The ground state's angular momentum in a quantum ring in a uniform field

The Hamiltonian H = (−i∇ − A)² acts on the continuum ring 2/3 < r < 1, with ∂ψ/∂r = 0 at r = 2/3 and ψ = 0 at r = 1. The field is B = 8, in the hole too, plus a line of 2/3 flux quanta at the centre, so A_φ = (2/3)/r + 4r. Which angular factor e^(imφ) has the lowest level E, and what is E?

Bounds are rounded outwards (lower ones down, upper ones up). Gaps come from the printed numbers.

The enclosed flux is Φ = 2/3 + 4r² quanta, and sector m has the potential (m − Φ)²/r². Since 22/9 ≤ Φ ≤ 14/3, any m < 2 or m > 5 has a higher potential everywhere than the nearer of those two, and can't be lowest. Put r = 2/3 + (1/3)x and call the radial function f(x). For f > 0 obeying the boundary conditions, a sector's lowest level lies within the range of Hf/f (Barta). When its numerator and denominator are expanded in x^j(1 − x)^(n − j), with n the larger degree, Hf/f is a weighted mean of the ratios of their coefficients. Numerical solutions suggest separating the sectors at 27.3.

m = 3: Hf = [−(324 + 324x + 81x²)f″ − (162 + 81x)f′ + (25 − 160x + 216x² + 128x³ + 16x⁴)f]/(36 + 36x + 9x²), with f′(0) = 0.
  f = (1 − x)(13 + 13x − 6x² − 4x³ + 2x⁴), f′ = −38x + 6x² + 24x³ − 10x⁴,
  Hf/f = (12637 + 25137x + 5438x² − 5522x³ − 2784x⁴ − 1744x⁵ − 176x⁶ + 192x⁷ + 32x⁸)/(468 + 936x + 369x² − 243x³ − 126x⁴ + 36x⁵ + 18x⁶).
The ratios are 12637/468 ≈ 27.00, 126233/4680 ≈ 26.97, 535233/20025 ≈ 26.73, 1262655/47835 ≈ 26.40, 1815561/69714 ≈ 26.04, 1628127/63450 ≈ 25.66, 885951/35235 ≈ 25.14, 265545/10935 ≈ 24.28, 33210/1458 ≈ 22.78, all below 27.3.

m = 2: Hf = [−(324 + 324x + 81x²)f″ − (162 + 81x)f′ + (16 + 128x + 288x² + 128x³ + 16x⁴)f]/(36 + 36x + 9x²).
  f = (1 − x)(13 + 13x − 7x² − 2x³ + x⁴), f′ = −40x + 15x² + 12x³ − 5x⁴,
  Hf/f = (13168 + 24552x + 10642x² − 947x³ − 2409x⁴ − 1136x⁵ − 80x⁶ + 96x⁷ + 16x⁸)/(468 + 936x + 333x² − 207x³ − 99x⁴ + 18x⁵ + 9x⁶).
The ratios are 13168/468 ≈ 28.14, 129896/4680 ≈ 27.76, 551210/19989 ≈ 27.58, 1315905/47655 ≈ 27.61, 1933566/69381 ≈ 27.87, 1789326/63180 ≈ 28.32, 1016514/35154 ≈ 28.92, 323217/10935 ≈ 29.56, 43902/1458 ≈ 30.11, all above 27.3.

m = 4: Hf = [−(324 + 324x + 81x²)f″ − (162 + 81x)f′ + (196 − 448x + 144x² + 128x³ + 16x⁴)f]/(36 + 36x + 9x²).
  f = (1 − x)(37 + 37x − 8x² − 18x³ + 6x⁴), f′ = −90x − 30x² + 96x³ − 30x⁴,
  Hf/f = (36412 + 83016x + 25092x² − 14666x³ + 1266x⁴ − 5712x⁵ − 1568x⁶ + 480x⁷ + 96x⁸)/(1332 + 2664x + 1377x² − 603x³ − 504x⁴ + 54x⁵ + 54x⁶).
The ratios are 36412/1332 ≈ 27.34, 374312/13320 ≈ 28.10, 1625740/57321 ≈ 28.36, 3918294/138195 ≈ 28.35, 5758716/203616 ≈ 28.28, 5299164/187380 ≈ 28.28, 2981484/105057 ≈ 28.38, 934902/32805 ≈ 28.50, 124416/4374 ≈ 28.44, all above 27.3.

m = 5: Hf = [−(324 + 324x + 81x²)f″ − (162 + 81x)f′ + (529 − 736x + 72x² + 128x³ + 16x⁴)f]/(36 + 36x + 9x²).
  f = (1 − x)(4 + 4x − x² − x³), f′ = −10x + 4x³,
  Hf/f = (5356 + 7272x + 2647x² + 2303x³ + 1240x⁴ − 136x⁵ − 144x⁶ − 16x⁷)/(144 + 288x + 144x² − 36x³ − 45x⁴ − 9x⁵).
The ratios are 5356/144 ≈ 37.19, 44764/1296 ≈ 34.54, 158755/4896 ≈ 32.43, 312078/10044 ≈ 31.07, 369822/12051 ≈ 30.69, 265428/8424 ≈ 31.51, 106875/3159 ≈ 33.83, 18522/486 ≈ 38.11, all above 27.3.

So the ground state has m = 3. Polynomials fitted to flatten Hf/f about the numerical energies, checked exactly, for it and for m = 2, which lies about 1.65 higher:
degree | E ≥ | E ≤ | m = 2 level ≥ | ≤ | E's gap/splitting | seconds
3 | 24.9 | 29.8 | 27.2 | 33.2 | 3.0 | 0.01
4 | 24.9 | 29.9 | 26.7 | 31.2 | 3.0 | 0.01
6 | 26.308 | 26.385 | 27.973 | 28.023 | 0.047 | 0.02
8 | 26.34675 | 26.34717 | 27.99843 | 27.99861 | 2.5e-4 | 0.03
11 | 26.34695766 | 26.34695826 | 27.99852137 | 27.99852168 | 3.6e-7 | 0.04

The candidate sectors' lowest levels are about 27.999 (m = 2), 26.347 (m = 3), 28.134 (m = 4) and 33.328 (m = 5).

The lowest sector as B is scaled, with the flux line fixed:
factor | m | lower | upper
0.3 | 1 | 26.3055 | 26.3056
0.55 | 2 | 26.1492 | 26.1493
0.85 | 3 | 26.4978 | 26.4979
1 | 3 | 26.3469 | 26.3470
1.1 | 3 | 26.4832 | 26.4833
So E is lower at factor 0.55 than at 0.3, although the field is stronger.